CH₃ torsion in 3-methyl-1,2,5-oxadiazole: the A–E splitting

The CH₃ group of 3-methyl-1,2,5-oxadiazole (SMILES Cc1cnon1) turns about its C–C bond. In cm⁻¹, on 2π-periodic functions,

H = −5.59 d²/dφ² + V, V = 182(1 − cos 3φ)/2 − (1 − cos 6φ)/2.

V was fitted to MP2/def2-TZVP energies along a relaxed scan, and F = 5.59 comes from the reduced moment of inertia; the rounded numbers define H.

H mixes the waves exp(imφ) only within a class of m modulo 3. Let E_A and E_E be the lowest levels for m ≡ 0 and m ≡ 1, and bound δ = E_E − E_A. All claims are about this model, not about experiment.

Bounds, including derived ones, are rounded outwards (lower ones down, upper ones up). Widths, ratios and the difference of two Ritz values come from the printed numbers.

With c = cos 3φ, V = 90 − 91c + c² ≥ 0. The positive function exp(bc) has local energy Hψ/ψ = V + 50.31(bc − b²(1 − c²)). At b = 0.8 that is 57.8016 − 50.752c + 33.1984c², least at c = 0.764, so by Barta's inequality both levels are at least 38.40.

In plane waves the diagonal is 5.59m² + 90.5, and m is coupled to m ± 3 by −45.5 and to m ± 6 by 0.25. For E_E keep the 3 waves m = −2, 1, 4, whose diagonal entries are 112.86, 96.09, 179.94. The lowest eigenvector of this block is about (0.554, 0.787, 0.271), and gives E_E ≤ 48.38.

Since V ≥ 0 and E_E ≤ 48.4, on the omitted waves H − E_E is at least the diagonal matrix 5.59m² − 48.4, which is 91.35 at m = −5, 225.51 at m = 7, 309.36 at m = −8 and 510.6 at m = 10, and larger beyond. Eliminating them (a Schur complement) therefore takes at most Σₘ H_am H_mb/(5.59m² − 48.4) from the block, as a matrix in a and b. The corners lose 45.5²/91.35 + 0.25²/309.36 = 22.663 at m = −2 and 45.5²/225.51 + 0.25²/510.6 = 9.1804 at m = 4; the off-diagonal entries beside them lose −0.125 and −0.0504, and the diagonal loses 0.000961 at m = 1. With 39.70 subtracted from its diagonal, the lowered block has the positive pivots 50.50, 15.62, 0.081. So E_E ≥ 39.70.

Keeping more waves of least |m| in each class gives:

waves | E_A | E_E | δ | width/final δ | time
1 | ≤ 90.5 | ≤ 96.1 | no bound | – | 2 ms
3 | [42.20, 46.65] | [39.70, 48.38] | [−7, 7] | 51 | 8 ms
5 | [43.890, 43.946] | [44.14, 44.29] | [0.19, 0.40] | 0.76 | 10 ms
7 | [43.90057, 43.90079] | [44.17587, 44.17668] | [0.2750, 0.2762] | 0.0044 | 30 ms
9 | [43.9005942, 43.9005946] | [44.1759728, 44.1759745] | [0.2753782, 0.2753803] | 7.6×10⁻⁶ | 40 ms

With 1 wave the omitted floor, 50.31 at |m| = 3, is not above the rounded upper bound 90.5, so E_A has no Schur bound. Barta's bound misses E_A by 5.5, or 20 times δ, and the Schur bound overtakes it with 3 waves. The two levels' brackets separate with 5 waves. The difference of two Ritz values is no bound: with 3 waves it is 1.7. For 3-methyl-1,2,5-oxadiazole the splitting is 8.2556 to 8.2557 GHz, 0.0493 of the free rotor's value 5.59 cm⁻¹.

Changing one thing at a time:

change | waves | E_A | δ | lower end/0.2753782
CD₃ (F = 2.97) | 11 | [32.813, 32.814] | [0.01464, 0.01465] | 0.0532
CT₃ (F = 2.09) | 13 | [27.772, 27.773] | [0.001848, 0.001849] | 0.00671
cos 6φ term dropped | 9 | [44.250, 44.251] | [0.272988, 0.272992] | 0.991
coefficient 182 lowered to 150 | 9 | [39.304, 39.305] | [0.4703, 0.4704] | 1.71
coefficient 182 raised to 210 | 9 | [47.553, 47.554] | [0.1766, 0.1767] | 0.641

Without the term in cos 6φ H is Mathieu's operator with q = 182/50.31 ≈ 3.61757. The deep-well formula 301.86·√(2/π)·q^(3/4)·exp(−4√q) gives 0.3137, which is 1.15 times the certified 0.272988.

Gaps and ratios use the printed bounds unless stated. Intermediate decimals and uncertified values are each rounded from full precision. The final splitting is the row with 9 waves.